Casimir bounds for a Heisenberg magnet on a graph of seven sites and twelve bonds

Site i has spin sᵢ and spin vector Sᵢ (ħ = 1). Enclose the lowest eigenvalue E₀ of
  (a) H = 2S₁·S₂ + S₁·S₃ + 2S₂·S₃ + S₂·S₄ + 4S₂·S₅ + 2S₃·S₅ + S₃·S₆ + 2S₃·S₇ + 4S₄·S₅ + S₄·S₇ + 4S₅·S₇ + 2S₆·S₇, with spin 1/2 on sites 1, 4 and 6; 5/2 on sites 2, 3, 5 and 7
  (b) H = 2S₁·S₂ + 2S₁·S₃ + 2S₂·S₃ − S₂·S₄ + 2S₂·S₅ + 3S₃·S₅ − S₃·S₆ + 3S₃·S₇ + 2S₄·S₅ + 2S₄·S₇ − S₅·S₇ + 3S₆·S₇, with all spins 1/2

Bounds are rounded outwards (lower ones down, upper ones up). Percentages come from the rounded numbers as printed.

(a) Giving each term its own lowest eigenvalue, E₀ ≥ −287/2. Larger blocks can do better, and the addition of angular momenta solves some of them.

If the spins of two groups of sites add up to p ≥ q, the scalar product of their spin vectors is at least −q(p + 1). Allowing stars (a site with some of its neighbours), write H as the sum of the left sides in
  (3/2)S₄·S₅ ≥ −(3/2)·(1/2)·(7/2) = −21/8
  (1/2)S₁·(S₂ + S₃) ≥ −(1/2)·(1/2)·6 = −3/2
  (1/2)S₂·(S₁ + S₃ + S₅) ≥ −(1/2)·(5/2)·(13/2) = −65/8
  S₂·(S₁ + S₃ + S₄ + S₅) ≥ −(5/2)·7 = −35/2
  (1/2)S₃·(S₁ + S₂ + S₅ + S₆ + S₇) ≥ −(1/2)·(5/2)·(19/2) = −95/8
  S₅·(S₂ + S₄ + S₇) ≥ −(5/2)·(13/2) = −65/4
  (3/2)S₅·(S₂ + S₃ + S₄ + S₇) ≥ −(3/2)·(5/2)·9 = −135/4
  (1/2)S₆·(S₃ + S₇) ≥ −3/2
  (1/2)S₇·(S₃ + S₅ + S₆) ≥ −65/8
  S₇·(S₃ + S₄ + S₅ + S₆) ≥ −35/2
The shared terms add up: 3/2 + 1 + 3/2 = 4 for S₄·S₅; 1/2 + 1/2 + 1 = 2 for S₁·S₂, S₃·S₇, S₆·S₇; 1/2 + 1/2 = 1 for S₁·S₃, S₃·S₆; 1/2 + 1 + 1/2 = 2 for S₂·S₃; 1/2 + 1 + 1 + 3/2 = 4 for S₂·S₅; 1/2 + 3/2 = 2 for S₃·S₅; 1 + 3/2 + 1/2 + 1 = 4 for S₅·S₇. So E₀ ≥ −475/4 = −118.75.

Over all pairs of a group with total spin S, Σ Sᵢ·Sⱼ = [S(S+1) − Σ sᵢ(sᵢ+1)]/2. Allowing fully connected groups, write H as the sum of the left sides in
  S₁·S₂ ≥ −(1/2)·(7/2) = −7/4
  S₆·S₇ ≥ −7/4
  2S₅·(S₂ + S₄ + S₇) ≥ −2·(5/2)·(13/2) = −65/2
  S₁·S₂ + S₁·S₃ + S₂·S₃ ≥ (3/4 − 3/4 − 2·(35/4))/2 = −35/4
  S₂·S₃ + S₂·S₅ + S₃·S₅ ≥ (3/4 − 3·(35/4))/2 = −51/4
  S₂·S₄ + S₂·S₅ + S₄·S₅ ≥ (3/4 − 2·(35/4) − 3/4)/2 = −35/4
  S₃·S₅ + S₃·S₇ + S₅·S₇ ≥ −51/4
  S₃·S₆ + S₃·S₇ + S₆·S₇ ≥ −35/4
  S₄·S₅ + S₄·S₇ + S₅·S₇ ≥ −35/4
Here 1 + 1 = 2 for S₁·S₂, S₆·S₇, S₂·S₃, S₃·S₅, S₃·S₇; 2 + 1 + 1 = 4 for S₂·S₅, S₄·S₅, S₅·S₇. So E₀ ≥ −193/2 = −96.5. Allowing bipartite blocks (two groups with every bond between them) gains nothing.

For an upper bound, take the state with
  S₂ + S₄ + S₇ (spin 11/2) and S₁ + S₃ + S₅ + S₆ (spin 6) coupled to spin 1/2 up, with scalar product −77/2 and ⟨S₁ᶻ⟩ = ⟨S₆ᶻ⟩ = 7/36, ⟨S₂ᶻ⟩ = ⟨S₇ᶻ⟩ = −5/6, ⟨S₃ᶻ⟩ = ⟨S₅ᶻ⟩ = 35/36, ⟨S₄ᶻ⟩ = −1/6
In a group of sites at its largest spin p, Sᵢ acts as sᵢ/p times the group's spin, and an inner bond gives sᵢsⱼ. The moments follow from a rule: if spins p and q are coupled to total spin S with Sᶻ = S, the first has the mean z component [S(S+1) + p(p+1) − q(q+1)]/(2S + 2). This gives ⟨H⟩ = 2·(−35/24) + 5/4 + 2·(−175/24) + 5/4 + 4·(−175/24) + 2·(25/4) + 5/4 + 2·(−175/24) + 4·(−35/24) + 5/4 + 4·(−175/24) + 2·(−35/24) = −245/3 ≤ −81.6666.

Hence −96.5 ≤ E₀ ≤ −81.6666, a gap of 18% of the trial energy's depth below the spectrum's mean (at 0). Numerically (uncertified) E₀ ≈ −82.7652, so the lower bound has 93% of the slack.

(b) Term by term, E₀ ≥ −33/2.

Allowing stars, write H as the sum of the left sides in
  −S₂·S₄ ≥ −1/4
  −S₃·S₆ ≥ −1/4
  −S₅·S₇ ≥ −1/4
  S₆·S₇ ≥ −(1/2)·(3/2) = −3/4
  S₁·(S₂ + S₃) ≥ −(1/2)·2 = −1
  S₂·(S₁ + S₃) ≥ −1
  S₃·(S₁ + S₂ + S₅ + S₇) ≥ −(1/2)·3 = −3/2
  2S₅·(S₂ + S₃ + S₄) ≥ −2·(1/2)·(5/2) = −5/2
  2S₇·(S₃ + S₄ + S₆) ≥ −5/2
Here 1 + 2 = 3 for S₆·S₇, S₃·S₅, S₃·S₇; 1 + 1 = 2 for S₁·S₂, S₁·S₃, S₂·S₃. So E₀ ≥ −10.

Allowing fully connected groups, write H as the sum of the left sides in
  −S₂·S₄ ≥ −1/4
  −S₃·S₆ ≥ −1/4
  −S₅·S₇ ≥ −1/4
  S₆·S₇ ≥ −3/4
  S₃·(S₅ + S₇) ≥ −1
  2S₅·(S₂ + S₃ + S₄) ≥ −5/2
  2S₇·(S₃ + S₄ + S₆) ≥ −5/2
  2[S₁·S₂ + S₁·S₃ + S₂·S₃] ≥ 2(3/4 − 3·(3/4))/2 = −3/2
Here 1 + 2 = 3 for S₆·S₇, S₃·S₅, S₃·S₇. So E₀ ≥ −9. Allowing bipartite blocks gains nothing.

For an upper bound, take 2a + 2b − c + d, where a = (1,2)(3,5)(6,7), b = (1,2)(3,7)(4,5), c = (1,2)(4,7)(5,6), d = (1,3)(2,5)(6,7) are products of singlets (↑↓ − ↓↑)/√2, with the free spin up. Between two of them, Sᵢ·Sⱼ is −3/4 or 3/4 times the overlap if their bonds link i to j in an odd or even number of steps, and otherwise 0. So
  ⟨a|H|a⟩ = (3/4)(−2 − 3 − 3) = −6
  ⟨a|b⟩ = 1/4, ⟨a|H|b⟩ = (3/16)(−2 − 3 − 1 − 3 − 2 − 2 − 1 − 3) = −51/16
  ⟨a|c⟩ = −1/4, ⟨a|H|c⟩ = (−3/16)(−2 − 3 − 1 − 3 − 2 − 2 − 1 − 3) = 51/16
  ⟨a|d⟩ = 1/2, ⟨a|H|d⟩ = (3/8)(−2 − 2 + 2 − 2 − 3 − 3) = −15/4
  ⟨b|H|b⟩ = (3/4)(−2 − 3 − 2) = −21/4
  ⟨b|c⟩ = −1/4, ⟨b|H|c⟩ = (−3/16)(−2 − 3 − 1 − 3 − 2 − 2 − 1 − 3) = 51/16
  ⟨b|d⟩ = 1/8, ⟨b|H|d⟩ = (3/32)(−2 − 2 + 2 − 1 − 2 − 3 − 1 − 3 − 2 − 2 − 1 − 3) = −15/8
  ⟨c|H|c⟩ = (3/4)(−2 − 2) = −3
  ⟨c|d⟩ = −1/8, ⟨c|H|d⟩ = (−3/32)(−2 − 2 + 2 − 1 − 2 − 3 − 1 − 3 − 2 − 2 − 1 − 3) = 15/8
  ⟨d|H|d⟩ = (3/4)(−2 − 2 − 3) = −21/4
and ⟨H⟩ = [4·(−6) + 8·(−51/16) − 4·(51/16) + 4·(−15/4) + 4·(−21/4) − 4·(51/16) + 4·(−15/8) − 3 − 2·(15/8) − 21/4]/[4 + 8·(1/4) − 4·(−1/4) + 4·(1/2) + 4 − 4·(−1/4) + 4·(1/8) + 1 − 2·(−1/8) + 1] = −522/67 ≤ −7.7910.

Hence −9 ≤ E₀ ≤ −7.7910, a gap of 16% of the trial energy's depth below the spectrum's mean (at 0). Numerically E₀ ≈ −8.1136, so the lower bound has 73% of the slack.